Temple and Schur bounds for Mn₃Fe as an open chain of 4

Sites 1, 2, 3 are Mn²⁺ (s = 5/2); site 4 is Fe³⁺ (s = 5/2). H = Σ J Sᵢ·Sⱼ over 3 bonds (model values, cm⁻¹):
J = 24 on 3–4
J = 1 on 1–2, 2–3
Bound E(S), the lowest energy of total spin S, and find the ground state's spin.

Bounds are rounded outwards (lower ones down, upper ones up), and the squared elements w and the terms of Schur's sum are rounded up. Errors and differences come from the printed numbers.

With S(…) summing spins, H is H₀ = 24 S₃·S₄ + S(1,3,4)·S₂ plus V = −S₂·S₄. If S(3,4) and S(1,3,4) have spins a and b, H₀ has Kambe's levels ε = 12 a(a+1) − 0.5 b(b+1) + 0.5 S(S+1) − 214.375. Also −S₂·S₄ ≥ −(5/2)×(5/2) = −6.25.

By Weyl, a sector's nth level is at least its nth ε − 6.25; ρ is this bound for n = 2. Its first Kambe state has ⟨H⟩ = η ≥ E, where each bond of V adds J × projection factors × the dot product of the groups it joins. V's squared elements w to other states follow from 6j symbols, and only nonzero ones are listed. Temple gives E ≥ η − Σw/(ρ − η) if η < ρ. The Schur complement gives E ≥ L if L < ρ and Σ w/(ε − 6.25 − L) ≤ η − L.

S = 0, 6 multiplets: (a, b) = (0, 5/2) at ε = −218.75, (1, 5/2) at −194.75, (2, 5/2) at −146.75, (3, 5/2) at −74.75, …
  η = −218.75 + 0 = −218.75, and ρ = −201.
  To (1, 5/2) at −194.75: w < 25.521
  Temple: E ≥ −218.75 − 25.521/17.75 ≥ −220.19.
  Schur: L = −220.09 works, as 25.521/19.09 ≤ 1.3369 ≤ 1.34.

S = 1, 15 multiplets: (a, b) = (0, 5/2) at ε = −217.75, (1, 7/2) at −197.25, (1, 5/2) at −193.75, (1, 3/2) at −191.25, …
  η = −217.75 + 0 = −217.75, and ρ = −203.5.
  To (1, 7/2) at −197.25: w < 2.778
  To (1, 5/2) at −193.75: w < 20.03
  To (1, 3/2) at −191.25: w < 2.723
  Temple: E ≥ −217.75 − 25.531/14.25 ≥ −219.55.
  Schur: L = −219.11 works, as 2.778/15.61 + 20.03/19.11 + 2.723/21.61 ≤ 0.178 + 1.049 + 0.127 = 1.354 ≤ 1.36.

S = 2, 21 multiplets: (a, b) = (0, 5/2) at ε = −215.75, (1, 7/2) at −195.25, (1, 5/2) at −191.75, (1, 3/2) at −189.25, …
  η = −215.75 + 0 = −215.75, and ρ = −201.5.
  To (1, 7/2) at −195.25: w = 15/2 = 7.5
  To (1, 5/2) at −191.75: w < 11.021
  To (1, 3/2) at −189.25: w = 7
  Temple: E ≥ −215.75 − 25.521/14.25 ≥ −217.55.
  Schur: L = −217.13 works, as 7.5/15.63 + 11.021/19.13 + 7/21.63 ≤ 0.4799 + 0.5762 + 0.3237 = 1.3798 ≤ 1.38.

S = 3, 24 multiplets: (a, b) = (0, 5/2) at ε = −212.75, (1, 7/2) at −192.25, (1, 5/2) at −188.75, (1, 3/2) at −186.25, …
  η = −212.75 + 0 = −212.75, and ρ = −198.5.
  To (1, 7/2) at −192.25: w = 25/2 = 12.5
  To (1, 5/2) at −188.75: w < 2.521
  To (1, 3/2) at −186.25: w = 21/2 = 10.5
  Temple: E ≥ −212.75 − 25.521/14.25 ≥ −214.55.
  Schur: L = −214.17 works, as 12.5/15.67 + 2.521/19.17 + 10.5/21.67 ≤ 0.798 + 0.132 + 0.485 = 1.415 ≤ 1.42.

Diagonalization certifies −219.75952 ≤ E(0) ≤ −219.75951. Errors from that upper end, relative to η − E ≈ −218.75 + 219.75951 = 1.00951, with Schur and Ritz keeping the lowest Kambe states exactly:
  Weyl: ≥ −225 (519%)
  Temple: ≥ −220.19 (43%)
  1 state: ≥ −220.09 (33%), ≤ −218.75 (100%)
  2 states: ≥ −219.7606 (0.11%), ≤ −219.7507 (0.87%)
  3 states: ≥ −219.75952 (<0.01%), ≤ −219.75950 (<0.01%)
Second-order perturbation theory, −218.75 − 25.521/24 ≈ −219.813, is too low by 5.3% of η − E.

For other spins Weyl gives E(4) ≥ −215 from (0, 5/2), E(5) ≥ −210 from (0, 5/2), E(6) ≥ −183.5 from (1, 7/2), and no less for the rest. So S = 0 is lowest, by between −219.11 + 219.75951 = 0.64951 and −217.75 + 219.75952 = 2.00952 cm⁻¹.